Band minimum with Rashba spin–orbit coupling and a Zeeman term, in a hexagonal lattice with plane group p6

A spin-½ particle in the infinite plane has H = p² + 0.6 p₁σy − 0.6 p₂σx + 0.1 σz + V, where p₁ and p₂ are the components of −i∇ along ∇x and across it (on the side of ∇y), and

V = −0.6 C₁ + 0.6 C₂ + 0.4 C₃
C₁ = cos(2x − y) + cos(x − 2y) + cos(x + y)
C₂ = cos 2x + cos 2y + cos(2x − 2y)
C₃ = cos(3x − 2y) + cos(2x + y) + cos(x − 3y)

The coordinates are the phases bᵢ·r of the cell's reciprocal basis, so ∇² = ∂x² + ∂x∂y + ∂y², with energies in units of ħ²b₁²/2m. Reciprocal vectors G = (h, j) have integer entries, and |G|² = h² + hj + j². Bound its least energy E₁ over all Bloch vectors.

Bounds are rounded outwards (lower ones down, upper ones up), and squared distances are rounded up. Percentages come from the printed numbers.

Term by term V ≥ −(0.6×3 + 0.6×3 + 0.4×3) = −4.8, and subdividing the cell proves V ≥ v = −3.31. First bound E₀, the least energy of p² + V, whose eigenfunction is positive and so fully symmetric.

function | t = p² | mean square
f₁ = 1 | 0 | 1
f₂ = cos x + cos y + cos(x − y) | 1 | 3/2
f₃ = cos(2x − y) + cos(x − 2y) + cos(x + y) | 3 | 3/2
f₄ = cos 2x + cos 2y + cos(2x − 2y) | 4 | 3/2
f₅ = cos(3x − y) + cos(2x − 3y) + cos(x + 2y) | 7 | 3/2
f₆ = cos(3x − 2y) + cos(2x + y) + cos(x − 3y) | 7 | 3/2
f₇ = cos 3x + cos 3y + cos(3x − 3y) | 9 | 3/2
f₈ = cos(4x − 2y) + cos(2x − 4y) + cos(2x + 2y) | 12 | 3/2
f₉ = cos(4x − y) + cos(3x − 4y) + cos(x + 3y) | 13 | 3/2
f₁₀ = cos(4x − 3y) + cos(3x + y) + cos(x − 4y) | 13 | 3/2
f₁₁ = cos 4x + cos 4y + cos(4x − 4y) | 16 | 3/2
f₁₂ = cos(5x − 3y) + cos(3x + 2y) + cos(2x − 5y) | 19 | 3/2

C₁f₁ = f₃
C₂f₁ = f₄
C₃f₁ = f₆
Vf₁ = −0.6 f₃ + 0.6 f₄ + 0.4 f₆
C₁f₃ = (3/2) f₁ + f₃ + f₇ + (1/2) f₈
C₂f₃ = f₂ + (1/2) f₅ + (1/2) f₆ + (1/2) f₉ + (1/2) f₁₀
C₃f₃ = (1/2) f₂ + (1/2) f₄ + (1/2) f₅ + (1/2) f₉ + (1/2) f₁₁ + (1/2) f₁₂
Vf₃ = −0.9 f₁ + 0.8 f₂ − 0.6 f₃ + 0.2 f₄ + 0.5 f₅ + 0.3 f₆ − 0.6 f₇ − 0.3 f₈ + 0.5 f₉ + 0.3 f₁₀ + 0.2 f₁₁ + 0.2 f₁₂

Orthogonal to f₁ and f₃, p² + V ≥ t + v ≥ 1 − 3.31 = −2.31. So E = −2.456 is a lower bound if the Schur complement of p² + V − E on f₁ and f₃ is nonnegative. Each other function lowers that by at most the product of its couplings over t + v − E, which leaves [[a, b], [b, c]], with
a = 2.456 − 0.54/3.146 − 0.24/6.146 ≥ 2.2453
c = 7.284 − 0.96/0.146 − 0.06/3.146 − 0.51/6.146 − 0.54/8.146 − 0.135/11.146 − 0.51/12.146 − 0.06/15.146 − 0.06/18.146 ≥ 0.4789
|b| = |−0.9 − 0.18/3.146 − 0.18/6.146| ≤ 0.9866
As a > 0 and ac ≥ b², E₀ ≥ −2.456. From above, f₁ + u f₃ has energy (−1.8 u + 3.6 u²)/(1 + 1.5 u²), and u = 0.23 gives E₀ ≤ −0.207. More functions give −0.4876 ≤ E₀ ≤ −0.4875.

Without V the least energy is min [p² − √(0.36 p² + 0.01)] = −53/450, so E₁ ≥ −3.428. Multiplying the minimizing spinor plane wave by that eigenfunction gives E₁ ≤ E₀ − 53/450 ≤ −0.605. Completing squares, H = (p₁ + 0.3σy)² + (p₂ − 0.3σx)² − 0.18 + 0.1σz + V. A gauge field, even a matrix one, can't bring the kinetic energy below that of the spinor's modulus, so this diamagnetic inequality gives E₁ ≥ E₀ − 0.18 − 0.1 ≥ −0.768. Or give a share s of p² to the spin terms and the rest to V, and add the two parts' least energies. These rows include the best of s = 0.1, 0.2, …, 0.9:

s | spin part ≥ | lattice part ≥ | E₁ ≥
0.1 | −0.903 | −0.562 | −1.465
0.3 | −0.309 | −0.765 | −1.074
0.5 | −0.194 | −1.065 | −1.259

V's symmetries, with the spin turned to match, leave 1/6 of the zone, a triangle with corners Γ = (0, 0), K′ = (2/3, −1/3) and K = (1/3, 1/3). Keep 218 spinor waves, and use H ≥ p² − 0.6 |p| − 3.41 on the rest, with |p| ≥ |G| − max |k|, in a Schur complement at energy 0.4, to get a lower matrix. Cut the domain into cells, and let μ be the lower matrix's least eigenvalue at k, which is at most the lowest band there. For any point c, μ − |k − c|² is concave in k, so its least value at the corners bounds the whole cell. With rounded entries, eight triangles give E₁ ≥ −0.697:

corners | μ there | c | squared distance to c | least difference
Γ, (1/6, −1/12), (1/12, 1/12) | −0.678, −0.678, −0.678 | (0.08, 0) | 0.007, 0.008, 0.008 | −0.686
(1/12, 1/12), (1/6, −1/12), (1/6, 1/6) | −0.678, −0.678, −0.675 | (0.17, 0.04) | 0.006, 0.016, 0.016 | −0.694
(1/6, −1/12), (1/3, −1/6), (1/6, 1/6) | −0.678, −0.675, −0.675 | (0.24, 0) | 0.019, 0.021, 0.021 | −0.697
(1/6, 1/6), (1/3, −1/6), (1/3, 1/12) | −0.675, −0.675, −0.670 | (0.25, 0) | 0.021, 0.021, 0.021 | −0.696
(1/6, 1/6), (1/3, 1/12), K | −0.675, −0.670, −0.657 | (0.23, 0.23) | 0.013, 0.018, 0.033 | −0.690
(1/3, −1/6), (1/2, 0), (1/3, 1/12) | −0.675, −0.664, −0.670 | (0.39, −0.08) | 0.016, 0.028, 0.021 | −0.692
(1/3, −1/6), K′, (1/2, 0) | −0.675, −0.657, −0.664 | (0.46, −0.15) | 0.019, 0.039, 0.031 | −0.696
(1/3, 1/12), (1/2, 0), K | −0.670, −0.664, −0.657 | (0.39, 0.15) | 0.012, 0.019, 0.027 | −0.684

Ritz's value at (1/6, −1/12) gives E₁ ≤ −0.677511. The slack is the distance to the best upper bound, as a share of E₀ − E₁ ≈ 0.190. Now bisect the worst cell repeatedly, each half keeping its parent's bound if that is better. Here the corner values and distances aren't rounded.

method | E₁ ≥ | slack | time
diamagnetic | −0.768 | 48% | –
sharing, s = 0.3 | −1.074 | 209% | –
one triangle | −0.776 | 52% | 43 ms
eight triangles | −0.696 | 9.7% | 0.4 s
30 triangles | −0.6814 | 2.0% | 2.0 s
120 triangles | −0.67788 | 0.19% | 8.8 s
500 triangles | −0.677568 | 0.030% | 34 s

So −0.677568 ≤ E₁ ≤ −0.677511. At Γ the band is at least −0.67718, so the minimum isn't there. The spin terms gain between 1.61 and 1.62 times what they do without V. At other couplings:

spin–orbit terms times | E₀ − E₁ | without V | a near-best k
0.5 | [0.120, 0.121] | 0.100 | (0, 0)
1 | [0.189, 0.191] | 0.118 | (0.17, −0.08)
1.5 | [0.353, 0.354] | 0.215 | (0.33, 0.33)